Two equal rooms joined by two doors

The hard box 0 < x < 10, 0 < y < 10 has a thin hard wall at x = 5, open for 0 < y < 3 and 7 < y < 8. Bound the lowest levels of the continuum −∇².

Bounds, including those on the lowest level's shift, are rounded outwards (lower ones down, upper ones up). Gaps and the shift come from the printed numbers.

Without the wall, the first levels are π²/50 = 0.1974 and π²/20 = 0.4934802. With the doors shut, the first is π²/20 = 0.4934802. At energy E, the mode sin qy with q = mπ/10 has κ = √(q² − E), and with unit value at the wall and zero at both ends, its slope drops there by D = 2κ coth 5κ.

Weinstein's method lowers the levels by relaxing ψ = 0 on the wall to the single condition ∫gψ dy = 0. Take g = 12 on (3, 3.25), 4 on (3.25, 6.75), 5 on (6.75, 7), 5 on (8, 8.25) and 1 on (8.25, 10), so that G = ∫g sin qy dy = [12 cos(3q) − 8 cos(13q/4) + cos(27q/4) − 5 cos(7q) + 5 cos(8q) − 4 cos(33q/4) − cos(10q)]/q. At E = 0.454:

m | κ | D | G | G²/D ≤
1 | 0.596074i | −7.330 | 18.001 | −44.20
2 | 0.24334i | 0.1799 | −0.408 | 0.93
3 | 0.6590 | 1.3216 | −5.2675 | 21.00
4 | 1.061 | 2.122 | −3.376 | 5.38
5 | 1.419 | 2.838 | −0.726 | 0.19
6 | 1.7604 | 3.521 | −1.244 | 0.44
7 | 2.0933 | 4.187 | 4.468 | 4.77
8 | 2.4213 | 4.843 | 2.430 | 1.22
9 | 2.746 | 5.492 | −1.186 | 0.26
10 | 3.0685 | 6.137 | −0.280 | 0.02

The later terms add at most 9.60, for a total of at most −0.39. A negative total means that the constraint removes the one level below E, so λ₁ ≥ 0.454. From above, let ψ solve −∇²ψ = Eψ in each room. Across the doors it is piecewise linear, with 0 at the ends and 3 at 1.5, 3 at 2.5 and 1 at 7.5. Its transform is F = [2 sin(3q/2) + 6 sin(5q/2) − 6 sin(3q) − 2 sin(7q) + 4 sin(15q/2) − 2 sin(8q)]/q². At E = 0.463:

m | κ | D | F | F²D ≤
1 | 0.603576i | −9.708 | 3.357 | −109.4
2 | 0.2612i | 0.1417 | 4.346 | 2.7
3 | 0.6521 | 1.308 | 5.260 | 36.2
4 | 1.0565 | 2.113 | 3.438 | 25.0
5 | 1.416 | 2.832 | 0.950 | 2.6
6 | 1.758 | 3.516 | −0.058 | 0.1
7 | 2.091 | 4.182 | −1.645 | 11.4
8 | 2.4194 | 4.839 | −1.090 | 5.8
9 | 2.7443 | 5.489 | −0.001 | 0.1
11 | 3.388 | 6.776 | 0.886 | 5.4

The modes that the table skips have F = 0. The later terms add at most 16.2, for a total of at most −3.9. This has the sign of ∫|∇ψ|² − Eψ², so λ₁ ≤ 0.463. With several functions of each kind the sums become matrices, whose negative eigenvalues count the levels. The first row below starts afresh, with a constant g on each piece of wall and a single hat function in each door, and later rows subdivide these, most finely near the wall's tips. Levels that the first row already fixes to within 0.05% are left out.

functions g, ψ | λ₁ | λ₃ | λ₅ | λ₁'s gap/shift | time
2, 2 | 0.440 to 0.470 | 0.555 to 0.724 | 1.081 to 1.173 | 83% | 0.2 s
10, 6 | 0.4556 to 0.4597 | 0.6966 to 0.7066 | 1.142 to 1.157 | 11% | 0.2 s
19, 14 | 0.45692 to 0.45792 | 0.7006 to 0.7030 | 1.148 to 1.151 | 2.8% | 0.2 s
36, 32 | 0.457340 to 0.457427 | 0.7016 to 0.7020 | 1.148 to 1.150 | 0.24% | 0.4 s

The shift of λ₁ from the shut room is 0.03605 to 0.03615, and the table divides by the first. This shift is also the splitting from the lowest odd state, since that ignores the doors.